Glauber dynamics of the Ising ferromagnet in a field on the honeycomb lattice with a site on every edge

Every site of the honeycomb lattice with a site on every edge (each corner site has 3 neighbours; each edge site has 2 neighbours) has a spin + or −. A configuration's weight has a factor 2 per bond with equal spins and 5 per +. At rate 1 each site is redrawn given the rest. Bound the generator's least nonzero decay rate Δ, for all large periodic systems whose sides are multiples of 6 cells.

All bounds and ranges are rounded outwards (lower limits down, upper ones up). The percentage width comes from the printed bounds.

Dobrushin's bound. A one-site difference between two coupled copies heals at rate 1. It spreads to a neighbour no faster than its influence, the total variation by which it changes that neighbour's law. So Δ ≥ 1 − Σ influence. Throughout, outside neighbours are treated as independent, even if shared or adjacent, which only adds cases. A site's law, as one neighbour (the partner) changes, with one row for each value of its odds:
other neighbours | odds +:− without the partner | P(+) if the partner is +, − | influence
corner site:
++ | 20:1 | 40/41, 10/11 | 30/451
+− | 5:1 | 10/11, 5/7 | 15/77
−− | 5:4 | 5/7, 5/13 | 30/91
edge site:
+ | 10:1 | 20/21, 5/6 | 5/42
− | 5:2 | 5/6, 5/9 | 5/18
Here weighting corner and edge sites 8:7 multiplies each term by the neighbour's weight over the site's, and 1 − max((21/8)·5/18, (16/7)·30/91) gives Δ ≥ 157/637.

Pairs. Minus the generator is a sum H of projectors hₓ = 1 − (conditional average over site x), which commute unless adjacent, so H² ≥ H + Σ{h,h′} over bonds. Also {h,h′} ≥ −c(th + h′/t) for any t > 0, with c the two sites' maximal correlation given the rest. The largest distinct values:
their odds without each other | joint weights | c²
20:1, 10:1 | [[200,10], [5,1]] | 150²/(210·6·205·11) = 25/3157
20:1, 5:2 | [[200,40], [5,4]] | 600²/(240·9·205·44) = 25/1353
5:1, 10:1 | [[100,5], [10,2]] | 150²/(105·12·110·7) = 25/1078
5:1, 5:2 | [[50,10], [5,4]] | 150²/(60·9·55·14) = 25/462
5:4, 10:1 | [[100,5], [40,8]] | 600²/(105·48·140·13) = 25/637
5:4, 5:2 | [[25,5], [10,8]] | 150²/(30·18·35·13) = 25/273
So c ≤ 0.3027. Then weighting corner and edge sites 11:9 multiplies each term by the neighbour's weight over the site's, and 1 − max((27/11)·0.3027, (22/9)·0.3027) gives Δ ≥ 0.257.

The coefficient of h may depend on the other sites, which h leaves alone. An exact check shows {h,h′} + ah + a′h′ ≥ 0 with these a, listed by the site's odds without its partner, for partner +, −:
corner site: 20:1 → 0.15, −0.06; 5:1 → 0.26, 0.03; 5:4 → 0.4, 0.15
edge site: 10:1 → 0.22, 0.04; 5:2 → 0.4, 0.22
Over its bonds, a site's a add up to 3·0.15 = 0.45 amid +++ (corner); −0.06 + 2·0.26 = 0.46 amid ++− (corner); 2·0.03 + 0.4 = 0.46 amid +−− (corner); 3·0.15 = 0.45 amid −−− (corner); 2·0.22 = 0.44 amid ++ (edge); 0.04 + 0.4 = 0.44 amid +− (edge); 2·0.22 = 0.44 amid −− (edge). The largest possible sum is 0.46, so Δ ≥ 0.54.

Clusters. A semidefinite program shares the products in H² among the bonds and the connected sets of k sites, so that each set's Σb{h,h′} + Σah is ≥ 0 for every boundary. Then Δ ≥ 1 − Σa, summed over the sets that contain a site.
k | shapes | boundary cases | Δ ≥ (each a constant) | Δ ≥ (each a depends on the neighbours) | unknowns in the latter | seconds
2 | 1 | 6 | 0.258 | 0.565 | 10 | 0.01
3 | 2 | 18 | 0.404 | 0.684 | 33 | 0.02
4 | 2 | 22 | 0.534 | 0.730 | 48 | 0.07
5 | 3 | 37 | 0.622 | 0.739 | 80 | 0.8
Without the positive products of non-neighbours, k = 5 gives 0.607.

Upper bound. Δ ≤ ⟨H²⟩/⟨H⟩ for any test function. Take Σεₓuₓ, with u = 1, −1 on +, − and ε of one sign, of size 3:2 on corner and edge sites. With dₓ = hₓuₓ, the ratio is 1 + 2Σ_bonds Re(ε*ε′)⟨dd′⟩/Σ_sites |ε|²⟨d²⟩. Each average lies between its extremes over all boundary conditions of a surrounding patch:
patch | ⟨d²⟩ corner | ⟨d²⟩ edge | ⟨dd′⟩ | Δ ≤
5 sites (0.01 s) | 0.135 to 0.223 | 0.205 to 0.327 | −0.0392 to −0.0168 | 0.848
10 sites (0.01 s) | 0.137 to 0.153 | 0.209 to 0.218 | −0.0205 to −0.0173 | 0.769
14 sites (0.02 s) | 0.137 to 0.141 | 0.209 to 0.213 | −0.0183 to −0.0173 | 0.756
20 sites (0.5 s) | 0.1378 to 0.1385 | 0.2093 to 0.2097 | −0.0177 to −0.0174 | 0.750
Per cell, the last is 1 + (−72·0.0174)/(18·0.1385 + 12·0.2097). So 0.739 ≤ Δ ≤ 0.750, a width of 1.5% of the upper bound.